Thermal correlation of the spin-½ Kitaev–Heisenberg model on the martini lattice at T = 25

The infinite martini lattice has sites A, B, C and D in each cell (x,y). With a bare letter meaning cell 0, the bonds of type 1 are the translates of A–B and C–D; those of type 2 are the translates of A–C and B–D(−1,0); those of type 3 are the translates of A–D(0,−1) and B–C. Each site has Pauli matrices X, Y, Z, and H is the sum of 3 XᵢXⱼ + YᵢYⱼ + ZᵢZⱼ over bonds of type 1, XᵢXⱼ + 3 YᵢYⱼ + ZᵢZⱼ over bonds of type 2 and XᵢXⱼ + YᵢYⱼ + 3 ZᵢZⱼ over bonds of type 3. Bound ⟨X₁X₂⟩, where spin 1 is on A and spin 2 is on B, in any equilibrium state at temperature T = 25 that has all of H's symmetries.

Bounds are rounded outwards (lower ones down, upper ones up), unless marked "about". Gaps come from the printed numbers.

In equilibrium no local operator a can lower the free energy, which gives the energy–entropy balance ⟨a†[H,a]⟩/T ≥ ⟨a†a⟩ ln(⟨a†a⟩/⟨aa†⟩). The right side is convex, and so at least its tangent (1 + t)⟨a†a⟩ − c⟨aa†⟩ whenever c ≥ eᵗ.

Number the nearby sites 3 = C, 4 = D(0,−1), 5 = D(−1,0). Then [H, X₁] = −2iZ₁Y₂ + 2iY₁Z₂ − 6iZ₁Y₃ + 2iY₁Z₃ − 2iZ₁Y₄ + 6iY₁Z₄ and [H, Z₁] = −6iY₁X₂ + 2iX₁Y₂ − 2iY₁X₃ + 6iX₁Y₃ − 2iY₁X₄ + 2iX₁Y₄, and so on. Symmetry, with complex conjugation, reduces the averages needed below to m₁ = ⟨X₁X₂⟩, m₂ = ⟨Z₁Z₂⟩, m₃ = ⟨Z₁Z₄⟩, m₄ = ⟨X₁X₄⟩, m₅ = ⟨X₂X₄⟩, m₆ = ⟨Z₂Z₄⟩ and m₇ = ⟨Y₂Y₄⟩. Each inequality is scaled to whole numbers.

For a lower bound:
a = −iY₂ + X₁Z₂ has ⟨a†a⟩ = 2 − 2m₁, ⟨aa†⟩ = 2 + 2m₁ and ⟨a†[H,a]⟩ = 12 − 24m₁ − 12m₂ − 12m₃ − 8m₄ + 4m₅, and with t = 1/2, c = 5/3 gives 61 + 403m₁ − 36m₂ − 36m₃ − 24m₄ + 12m₅ ≥ 0.
a = −iY₂ + X₁Z₂ + iY₁ − Z₁X₂ has ⟨a†a⟩ = 4 − 4m₁ − 8m₂, ⟨aa†⟩ = 4 + 4m₁ and ⟨a†[H,a]⟩ = 32 − 48m₁ − 48m₂ − 24m₃ − 16m₄ + 8m₅ + 24m₆ + 8m₇, and with t = 1, c = 11/4 gives 107 + 427m₁ + 352m₂ − 24m₃ − 16m₄ + 8m₅ + 24m₆ + 8m₇ ≥ 0.
Added with weights 9, 1, these make 656 + 4054m₁ + 28m₂ − 348m₃ − 232m₄ + 116m₅ + 24m₆ + 8m₇ ≥ 0. As no m exceeds 1 in size, m₁ ≥ −706/2027, about −0.348.

For an upper bound:
a = −iY₂ − X₁Z₂ + iY₁ + Z₁X₂ has ⟨a†a⟩ = 4 + 4m₁, ⟨aa†⟩ = 4 − 4m₁ − 8m₂ and ⟨a†[H,a]⟩ = −32 − 56m₁ − 24m₂ − 24m₃ − 16m₄ − 8m₅, and with t = 0, c = 1 gives −4 − 32m₁ − 28m₂ − 3m₃ − 2m₄ − m₅ ≥ 0.
a = −iY₂ − X₁Z₂ − iY₁ − Z₁X₂ has ⟨a†a⟩ = 4 + 4m₁, ⟨aa†⟩ = 4 − 4m₁ + 8m₂ and ⟨a†[H,a]⟩ = −16 − 40m₁ − 24m₂ − 24m₃ − 16m₄ − 8m₅, and with t = 1/4, c = 9/7 gives −87 − 2055m₁ + 1632m₂ − 168m₃ − 112m₄ − 56m₅ ≥ 0.
The positive operator (1 + X₂X₄)(1 + X₁X₄) gives 1 + m₁ + m₄ + m₅ ≥ 0.
Added with weights 57, 1, 111, these make −204 − 3768m₁ + 36m₂ − 339m₃ − 115m₄ − 2m₅ ≥ 0. As no m exceeds 1 in size, m₁ ≤ 12/157, about 0.076.

Imposing this for every a on k connected sites, at 12 equally spaced t up to ±0.55, with stationarity and positive density matrices on k + 1 sites, is a semidefinite program. Gaps are relative to the size of a 14-site cluster's uncertified −0.12.
k | shapes of k sites | unknown averages | m₁ ≥ | m₁ ≤ | gap | time
1 | 2 | 4 | −1.000 | 0.431 | 1193% | 0.1 s
2 | 2 | 9 | −0.179 | −0.072 | 89% | 0.2 s
3 | 3 | 87 | −0.139 | −0.093 | 38% | 2 s

At k = 3, the range is [−0.578, 0.578] without the balance inequalities, [−0.203, −0.090] with only the negative t, [−0.139, −0.082] with only the positive t, and [−0.140, −0.092] with four t up to ±0.45. Leaving out stationarity changes neither end by as much as 0.001. At other temperatures, with the t spaced to suit, it is [−0.032, −0.028] at T = 100, [−0.066, −0.053] at T = 50, [−0.295, −0.130] at T = 25/2 and [−0.487, −0.122] at T = 25/4.